The one-dimensional soft-Coulomb model of [He–He–H–H]³⁺

Three electrons on a continuous line repel by w(r) = 1/√(r² + 1), in atomic units. Fixed nuclei of charges 2, 2, 1 and 1 at x = −3.5, −2, 0.5 and 3.5 attract each with v(x) = −2/√((x + 3.5)² + 1) − 2/√((x + 2)² + 1) − 1/√((x − 0.5)² + 1) − 1/√((x − 3.5)² + 1). E is the lowest doublet. Nuclear repulsion is not included.

Bounds, including those on v, orbital energies and Onsager's cost, are rounded outwards (lower ones down, upper ones up). Gaps and the percentage recovered come from the printed numbers.

Cutting the line at ±10 with Neumann conditions can only lower E, and v ≥ −0.721 outside. With one, two or three electrons out there, their repulsion dropped and the rest bounded as below, the energy is at least −5.918 − 0.721 = −6.639, −3.322 − 2 × 0.721 = −4.764 or −3 × 0.721 = −2.163. So a lower bound for |x| < 10 holds on the whole line, up to −6.639.

At the nuclei, v(−3.5) = −2 − 2/√3.25 − 1/√17 − 1/√50 = −3.493, v(−2) = −2/√3.25 − 2 − 1/√7.25 − 1/√31.25 = −3.660, v(0.5) = −2/√17 − 2/√7.25 − 1 − 1/√10 = −2.544 and v(3.5) = −2/√50 − 2/√31.25 − 1/√10 − 1 = −1.957. Inside the cuts, orbitals 1 to 5 have energies of at least −3.322, −2.608, −2.151, −1.771, −1.526. Dropping w gives E ≥ −2 × 3.322 − 2.608 = −9.252.

Onsager: w is positive definite, so the three electrons with countercharges 1, 1.1, 0.6 and 0.2 at −3.5, −2, 0.5 and 3.5 have energy ≥ 0, self-terms included. In place of their repulsion, v becomes −1/√((x + 3.5)² + 1) − 0.9/√((x + 2)² + 1) − 0.4/√((x − 0.5)² + 1) − 0.8/√((x − 3.5)² + 1), at a cost of ½(3 + 1² + 1.1² + 0.6² + 0.2²)w(0) + 1.1w(1.5) + 0.66w(2.5) + 0.12w(3) + 0.6w(4) + 0.22w(5.5) + 0.2w(7) ≤ 3.912. The new levels inside the cuts give E ≥ −2 × 1.529 − 1.124 − 3.912 = −8.094, recovering 69% of w's effect (about 1.68).

A preliminary trial state gives E ≤ −7.57. Bazley's inequality w ≥ P[P(w + c)⁻¹P]⁻¹P − c holds for any projection P and shift c > 0. If P keeps the orbital products with energy under the cutoff −7.57 + 3c, all others stay at or above −7.57, and a finite matrix gives the bound. Projected singly, the pairs in the orbitals (1,1,2), even or odd under exchange, would trade means for harmonic means:
pair | number | ⟨w⟩ | 1/⟨1/(w + 0.2)⟩ − 0.2
(1,1) even | 1 | 0.754 | 0.706
(1,2) odd | 1.5 | 0.596 − 0.107 ≈ 0.489 | 0.452
(1,2) even | 0.5 | 0.596 + 0.107 ≈ 0.703 | 0.638
First order is about −9.252 + 0.754 + 1.5 × 0.489 + 0.5 × 0.703 ≈ −7.413. The cutoff −6.97 keeps 26 doublets and gives −7.583. The best trial state's main configurations in the first eight orbitals have these uncertified weights.
orbitals | energy | in that matrix's lowest state | in the best trial state
(1,1,2) | −2 × 3.322 − 2.608 = −9.252 | 0.6947 | 0.6852
(1,1,3) | −2 × 3.322 − 2.151 = −8.795 | 0.2125 | 0.2161
(1,1,4) | −2 × 3.322 − 1.771 = −8.415 | 0.0563 | 0.0585
(1,2,3) | −3.322 − 2.608 − 2.151 = −8.081 | 0.0277 | 0.0287
(1,2,4) | −3.322 − 2.608 − 1.771 = −7.701 | 0.0019 | 0.0024
(1,1,5) | −2 × 3.322 − 1.526 = −8.170 | 0.0021 | 0.0022
(2,2,3) | −2 × 2.608 − 2.151 = −7.367 | 0.0016 | 0.0020
all others | – | 0.0032 | 0.0049

Rayleigh–Ritz with walls at ±10 gives upper bounds, and gaps are relative to w's effect, 1.68.
c | cutoff | Neumann states | lower | upper | gap | time
0.2 | −6.97 | 26 | −7.583 | −7.567 | 0.95% | 30 ms
0.5 | −6.07 | 63 | −7.5750 | −7.5695 | 0.33% | 40 ms
1 | −4.57 | 229 | −7.5720 | −7.5707 | 0.077% | 60 ms
2 | −1.57 | 1079 | −7.57123 | −7.57104 | 0.011% | 0.51 s
So −7.57123 ≤ E ≤ −7.57104. The trial state has ⟨Σw⟩ ≈ 1.48 and largest natural occupations 1.984, 0.999, 0.013, 0.003, with 1.09, 1.17, 0.67 and 0.07 electrons nearest to x = −3.5, −2, 0.5 and 3.5.

Moving the four nuclei gives:
spacings | nuclear repulsion | that plus E
0.5, 1.5, 2 | 7.0633 | [−2.03733, −2.03701]
1, 2, 2.5 | 5.5183 | [−2.77535, −2.77477]
1.5, 2.5, 3 | 4.403495 | [−3.16774, −3.16754]
2, 3, 3.5 | 3.6261 | [−3.32246, −3.32152]
3, 4, 4.5 | 2.6567 | [−3.38803, −3.38723]
The total falls at each step outwards.